Moment hierarchy for the spin-1/2 anisotropic XY model on the honeycomb lattice, η = 0.5

Spins 1/2 with Pauli matrices X, Y, Z sit on the infinite honeycomb lattice. Its 2D cell has two sites (A1, A2), and A2(−1,0) is A2 shifted by (−1,0) cells. Each cell's three bonds are equivalent, with J = 1: A1–A2, A1–A2(−1,0), A1–A2(0,−1).
H = Σ J (XᵢXⱼ + η YᵢYⱼ) counts each bond once, with η = 0.5. Bound the ground-state energy per site, e.

Bounds and proved ranges are rounded outwards (lower ends down, upper ends up). Gaps and percentages come from the printed numbers.

Let x be the mean of ⟨XX⟩ over the bonds and y that of ⟨YY⟩ over the bonds. Then e = 1.5 x + 0.75 y. Squares give a first bound. Products are symmetrized, so that anticommuting strings cancel, and a string outside H is bounded by ±1.
Call A1 site 0 and A2, A2(−1,0), A2(0,−1) sites 1 to 3, with T₁ = X₀X₁+X₀X₂+X₀X₃ and T₂ = Y₀Y₁+Y₀Y₂+Y₀Y₃. For V = 3.8 + T₁ + 0.5 T₂,
  0 ≤ V² = 14.44 + 7.6 T₁ + 3.8 T₂ + T₁² + T₁T₂ + 0.25 T₂².
On average T₁ = 3x, T₂ = 3y, T₁² ≤ 9, T₁T₂ ≤ 3 and T₂² ≤ 9, so 22.8 x + 11.4 y ≥ −28.69.
Multiplying by 5/76 gives e ≥ −1.8875.

Any state bounds e from above. These repeat a unit along the given cell vectors, perhaps with commuting or disjoint gates on top, so that interval arithmetic can evaluate them on the infinite lattice.
optimized unit | repeated by | e ≤
two unentangled spins | (1,0) (0,1) | −1.5 + 10⁻⁶
two spins with 3 commuting gates exp(−iθSᶻSᶻ), one a bond, in local axes | (1,0) (0,1) | −1.5458
one 16-site cluster | (3,−2) (1,2) | −1.5374
one 14-site cluster joined by two 4-site and one 2-site gate | (2,−3) (1,2) | −1.5471

The matrix ⟨P†Q⟩ over any list of operators is positive semidefinite in every state. A ground state averaged over symmetries keeps its energy, so entries can be equated under translations and 12 point operations, and many vanish or coincide by spin symmetries and time reversal. Optimizing over the remaining entries, or moments, is a semidefinite program, whose dual certificate is verified in interval arithmetic. The list is centred on A1, with 1 included, and reach is the sum of an operator's sites' distances from the centre, in bonds. For example, with A1, A2, A2(−1,0), A2(0,−1) as sites 0 to 3, the matrix's real part includes
P \ Q | X₀ | X₁ | X₂ | iZ₀Y₂ | iZ₀Y₃
X₀ | 1 | x | x | y | y
X₁ | x | 1 | ⟨X₁X₂⟩ | 0 | 0
X₂ | x | ⟨X₁X₂⟩ | 1 | −⟨Z₀Z₂⟩ | 0
iZ₀Y₂ | y | 0 | −⟨Z₀Z₂⟩ | 1 | ⟨Y₂Y₃⟩
iZ₀Y₃ | y | 0 | 0 | ⟨Y₂Y₃⟩ | 1

rung | operators added (how many) | moments | e ≥ | relative gap to −1.5471 | uncertified x, y | seconds
1 | X, Y, Z to reach 1 (12); H's own bond strings to reach 1 (6) | 6 | −1.6771 | 8.4% | −0.89, −0.45 | <0.1
2 | X, Y, Z to reach 5 (138); H's own bond strings to reach 9 (114) | 206 | −1.6771 | 8.4% | −0.89, −0.45 | 0.3
3 | other Pauli strings on bonds to reach 5 (147) | 406 | −1.5578 | 0.69% | −0.96, −0.16 | 0.6
4 | products of spins two steps apart to reach 2 (81) | 829 | −1.5537 | 0.43% | −0.96, −0.15 | 1
5 | three-spin products to reach 3 (243) | 1294 | −1.5484 | 0.084% | −0.97, −0.13 | 4
6 | other Pauli strings on bonds to reach 9 (399); products of spins two steps apart to reach 6 (486); three-spin products to reach 7 (729) | 6905 | −1.5480 | 0.058% | −0.97, −0.13 | 120
Three-spin products live on connected triples.

Starting from rung 5's −1.5484, each group of operators is either dropped or extended by one shell, and the extensions' gains were used to choose rung 6:
operators | e ≥ if dropped | next reach (how many) | moments | e ≥ if extended
X, Y, Z | −1.5486 | 6 (192) | 1549 | −1.5484
H's own bond strings | −1.5493 | 11 (162) | 1462 | −1.5484
other Pauli strings on bonds | −1.5491 | 7 (252) | 1583 | −1.5484
products of spins two steps apart | −1.5485 | 4 (243) | 1933 | −1.5482
three-spin products | −1.5537 | 5 (324) | 1873 | −1.5483
Dropping three-spin products costs most, 0.0053 or 408% of that rung's gap. Adding other Pauli strings on bonds gained 0.1193 at first, but only 0.0007 of that is lost by dropping them now.

Rung 6 raises the −1.8875 worked out above to −1.5480, with a separate certificate that isn't printed. So −1.5480 ≤ e ≤ −1.5471. Diagonalizing 16 sites with periods (3,−2) (1,2) gives an uncertified −1.5476. Minimizing and maximizing a mean under rung 5 and e ≤ −1.5471 bounds it too.
symmetry-averaged mean | rung 6, uncertified | best trial state | proved range
x | −0.966 | −0.968 | −0.976 to −0.952
y | −0.131 | −0.127 | −0.158 to −0.111
XX on A1–A1(1,0) (2 steps) | 0.950 | not run | 0.930 to 0.965
XX on A1–A2(1,−1) (3 steps) | −0.950 | not run | −0.965 to −0.928
XX on A1–A2(1,0) (3 steps) | −0.950 | not run | −0.965 to −0.928
XX on A1–A1(1,1) (4 steps) | 0.950 | not run | 0.926 to 0.966
XX on A1–A1(2,0) (4 steps) | 0.950 | not run | not run

At other values of η, rung 5 and a state with commuting gates, its repeating unit and angles chosen afresh for each row, give these bounds, beside the rung's uncertified means:
η | e ≥ | e ≤ | relative gap | x | y | XX on A1–A1(1,0)
−0.1 | −1.5019 | −1.5018 | 0.0067% | −1.00 | 0.03 | 1.00
0.1 | −1.5019 | −1.5018 | 0.0067% | −1.00 | −0.03 | 1.00
0.3 | −1.5171 | −1.5167 | 0.026% | −0.99 | −0.08 | 0.98
0.7 | −1.5988 | −1.5879 | 0.69% | −0.92 | −0.21 | 0.89
0.9 | −1.6780 | −1.6416 | 2.2% | −0.81 | −0.34 | 0.73
1.3 | −2.1086 | −2.0869 | 1.0% | −0.24 | −0.90 | 0.08